Four spinless fermions in a tilted box with two barriers, in one dimension

Four spinless fermions (ħ = m = 1) move in the continuum between hard walls at x = ±6, in the potential v(x) = 2χ[−2.25, −1.75] + 0.2x + 0.5χ[1.75, 2.25], where χ is 1 on its interval and 0 elsewhere. They have the softened dipolar repulsion w(r) = 1/(r² + 1)^(3/2). E is the lowest level, and E′ the second level.

Bounds, including those on one-particle levels and Onsager's cost, are rounded outwards (lower ones down, upper ones up). Gaps come from the printed numbers.

The lowest one-particle levels are:
orbital | free wavenumber | energy to first order in v | certified at least
1 | (1/12)π | 0.034 + 0.156 | −0.533
2 | (1/6)π | 0.137 + 0.156 | 0.125
3 | (1/4)π | 0.308 + 0.003 | 0.345
4 | (1/3)π | 0.548 + 0.154 | 0.741
5 | (5/12)π | 0.857 + 0.153 | 1.062
6 | (1/2)π | 1.234 + 0.010 | 1.493
7 | (7/12)π | 1.679 + 0.149 | 1.802
Dropping w gives E ≥ −0.533 + 0.125 + 0.345 + 0.741 = 0.678.

Onsager: w is positive definite, so the four particles with countercharges 0.8, 0.7, 0.7 and 0.5 at −4.75, −3, −0.5 and 2.5 have energy ≥ 0, self-terms included. In place of their repulsion, v gains 0.8w(|x + 4.75|) + 0.7w(|x + 3|) + 0.7w(|x + 0.5|) + 0.5w(|x − 2.5|), at a cost of ½(4 + 0.8² + 0.7² + 0.7² + 0.5²)w(0) + 0.56w(1.75) + 0.49w(2.5) + 0.35w(3) + 0.56w(4.25) + 0.35w(5.5) + 0.4w(7.25) ≤ 3.050. The new levels give E ≥ 0.209 + 0.652 + 0.938 + 1.148 − 3.050 = −0.103, worse than dropping w.

A preliminary trial state gives E ≤ 1.1. Bazley's inequality w ≥ P[P(w + c)⁻¹P]⁻¹P − c holds for any projection P and shift c > 0. If P keeps the orbital products with energy under the cutoff 1.1 + 6c, all others stay at or above 1.1, and a finite matrix gives the bound. Projected singly, the pairs in the orbitals (1,2,3,4), even or odd under exchange, would trade means for harmonic means:
pair | number | ⟨w⟩ | 1/⟨1/(w + 0.02)⟩ − 0.02
(1,2) odd | 1 | 0.133 − 0.057 ≈ 0.076 | 0.029
(1,3) odd | 1 | 0.272 − 0.129 ≈ 0.143 | 0.044
(1,4) odd | 1 | 0.052 − 0.017 ≈ 0.035 | 0.010
(2,3) odd | 1 | 0.215 − 0.153 ≈ 0.062 | 0.024
(2,4) odd | 1 | 0.161 − 0.084 ≈ 0.077 | 0.028
(3,4) odd | 1 | 0.122 − 0.060 ≈ 0.062 | 0.016
First order is about 0.678 + 0.076 + 0.143 + 0.035 + 0.062 + 0.077 + 0.062 ≈ 1.133. The cutoff 1.22 keeps two states and gives 0.911. The best trial state's main configurations in the first eight orbitals have these uncertified weights.
orbitals | energy | in that matrix's lowest state | in the best trial state
(1,2,3,4) | −0.533 + 0.125 + 0.345 + 0.741 = 0.678 | 0.9779 | 0.9091
(1,2,3,5) | −0.533 + 0.125 + 0.345 + 1.062 = 0.999 | 0.0221 | 0.0856
(2,3,4,6) | 0.125 + 0.345 + 0.741 + 1.493 = 2.704 | left out | 0.0008
(2,3,4,7) | 0.125 + 0.345 + 0.741 + 1.802 = 3.013 | left out | 0.0007
(2,3,4,5) | 0.125 + 0.345 + 0.741 + 1.062 = 2.273 | left out | 0.0005
(1,2,5,6) | −0.533 + 0.125 + 1.062 + 1.493 = 2.147 | left out | 0.0005
(1,3,4,7) | −0.533 + 0.345 + 0.741 + 1.802 = 2.355 | left out | 0.0002
all others | – | under 0.0005 | 0.0026

Rayleigh–Ritz gives upper bounds, and gaps are relative to w's effect, 0.413.
c | cutoff | states | lower | upper | gap | time
0.02 | 1.22 | 2 | 0.91 | 1.11 | 48% | 30 ms
0.15 | 2 | 7 | 1.013 | 1.104 | 22% | 30 ms
0.3 | 2.9 | 21 | 1.053 | 1.099 | 11% | 30 ms
0.5 | 4.1 | 51 | 1.075 | 1.094 | 4.6% | 40 ms
1 | 7.1 | 217 | 1.0876 | 1.0914 | 0.92% | 70 ms
2 | 13.1 | 973 | 1.09038 | 1.09085 | 0.11% | 0.45 s
So 1.09038 ≤ E ≤ 1.09085. The trial state has ⟨Σw⟩ ≈ 0.371 and largest natural occupations 1.000, 0.999, 0.999, 0.998.

The same method encloses the other states.
state | bound without w | main orbitals and weight | lower | upper | minus E
second level | 0.999 | (1,2,3,5), 85% | 1.42819 | 1.42874 | [0.33734, 0.33836]
third level | 1.395 | (1,2,4,5), 94% | 1.74391 | 1.74434 | [0.65306, 0.65396]

Other repulsions give:
w | E | E′ − E
0.1/(r² + 1)^(3/2) | [0.72546, 0.72559] | [0.31991, 0.32018]
0.25/(r² + 1)^(3/2) | [0.79115, 0.79140] | [0.31976, 0.32027]
0.5/(r² + 1)^(3/2) | [0.89585, 0.89640] | [0.32235, 0.32351]
1.5/(r² + 1)^(3/2) | [1.2667, 1.2688] | [0.3578, 0.3623]